A particle in a polyomino of 13 squares

· · · A B
C D E F G
H I J · ·
K L M · ·

A to M are unit squares. Bound the lowest eigenvalue λ of the continuum −∇² in the lettered region, with ψ = 0 on its walls. Is the five-point finite-difference eigenvalue a bound here?

Bounds are rounded outwards (lower ones down, upper ones up). Gaps and percentages come from the printed bounds.

Enlarging the region lowers λ, so the enclosing 5×4 box gives λ ≥ π²(1/25 + 1/16) ≥ 1.011. Rounding it into a disc of the same area 13 also lowers it (Faber–Krahn), so λ ≥ 2.4048²π/13 ≥ 1.397. Along a wall-to-wall chord of length ℓ, the kinetic energy is at least π²/ℓ² per unit probability. Summed over the axis-parallel chords through a point, 1/ℓ² is 1/25 + 1/9 = 34/225 in C, D and E; 1/9 + 1/9 = 2/9 in H, I, J, K, L and M; 1/25 + 1/4 = 29/100 in F and G; 1/4 + 1/4 = 1/2 in A and B. So λ ≥ 34π²/225 ≥ 1.491.

The inscribed 3×3 rectangle CDEHIJKLM gives λ ≤ 2π²/9 ≤ 2.194. A better trial state mixes the normalized ground states of two rectangles, each extended by zero: u₁ on CDEHIJKLM (3×3, level 2.194) and u₂ on CDEFG (5×1, level 10.27). Where they overlap, (∫uᵢuⱼ, ∫∇uᵢ·∇uⱼ) is (0.262, 0.392) for u₁u₂. These are rounded to the safe side, and ψ = 50u₁ + u₂ has ∫ψ² ≥ 2527.2 and ∫|∇ψ|² ≤ 5534.47, so λ ≤ 2.190.

Hersch's method gives each shared edge its own number p, and adds p∫ψ² over that edge to the energy on one side and −p∫ψ² on the other, which changes nothing in total. Each square then separates into intervals with these Robin coefficients at their ends (∞ at walls), and λ is at least the lowest square's level. The table gives each interval's two coefficients and its ground state, with rounded constants and coordinates measured within the square, and adds up the exact levels, each rounded down.

square | x ends: ground state | y ends: ground state | level ≥
A | (∞, 1.3): sin(2.12x) | (−1.68, ∞): sinh(1.53(1−y)) | 4.497 − 2.339 = 2.158
B | (−1.3, ∞): sinh(0.978(1−x)) | (0.35, ∞): sin(1.77(1−y)) | −0.956 + 3.120 = 2.164
C | (∞, −0.63): sin(1.02x) | (−0.6, ∞): sin(1.05(1−y)) | 1.031 + 1.108 = 2.139
D | (0.63, 0.49): cos(1.01x − 0.56) | (−0.59, ∞): sin(1.06(1−y)) | 1.019 + 1.133 = 2.152
E | (−0.49, 1.63): sin(0.496(1−x) + 0.30) | (−0.27, ∞): sin(1.38(1−y)) | 0.246 + 1.896 = 2.142
F | (−1.63, 0.85): cosh(1.67(1−x) + 0.56) | (∞, 1.68): sin(2.22y) | −2.783 + 4.923 = 2.140
G | (−0.85, ∞): sin(0.661(1−x)) | (∞, −0.35): sin(1.31y) | 0.436 + 1.715 = 2.151
H | (∞, −0.62): sin(1.03x) | (0.61, 0.6): cos(1.05y − 0.53) | 1.057 + 1.097 = 2.154
I | (0.62, 0.51): cos(1.01x − 0.55) | (0.63, 0.59): cos(1.05y − 0.54) | 1.029 + 1.105 = 2.134
J | (−0.51, ∞): sin(1.15(1−x)) | (0.63, 0.27): cos(0.901y − 0.61) | 1.333 + 0.812 = 2.145
K | (∞, −0.62): sin(1.03x) | (∞, −0.61): sin(1.04y) | 1.057 + 1.082 = 2.139
L | (0.62, 0.6): cos(1.05x − 0.53) | (∞, −0.63): sin(1.02y) | 1.105 + 1.031 = 2.136
M | (−0.6, ∞): sin(1.05(1−x)) | (∞, −0.63): sin(1.02y) | 1.108 + 1.031 = 2.139

Hence λ ≥ 2.134, set by I. Subdividing tightens this. Each row below uses the optimal p on its grid for the lower bound, and Rayleigh–Ritz with piecewise biquadratic functions for the upper one. Graded parts grow as 1:3:5:… from both ends.

parts per side | numbers p | functions | lower | upper | gap/upper | time
1 | 17 | 35 | 2.141 | 2.178 | 1.7% | 10 ms
2 equal | 86 | 173 | 2.158 | 2.172 | 0.64% | 20 ms
4 equal | 380 | 761 | 2.1645 | 2.1704 | 0.27% | 50 ms
8 equal | 1592 | 3185 | 2.1674 | 2.1700 | 0.12% | 0.2 s
8 graded | 1592 | 3185 | 2.1684 | 2.1698 | 0.065% | 0.2 s
16 graded | 6512 | 13025 | 2.16931 | 2.16967 | 0.017% | 0.9 s

The certificate's 2.134 closes 95% of the gap between the chords' 1.491 and the upper bound 2.16967.

On a box, the five-point Laplacian always underestimates λ. On this region it gives, in floating point:

spacing | inner points | eigenvalue | verdict
1/2 | 35 | 2.13336 | too low
1/3 | 91 | 2.15618 | too low
1/4 | 173 | 2.16340 | too low
1/6 | 415 | 2.16789 | too low
1/8 | 761 | 2.16917 | too low
1/12 | 1765 | 2.16983 | too high
1/16 | 3185 | 2.16995 | too high
1/24 | 7273 | 2.16994 | too high

It errs on both sides, so it is no bound of either kind.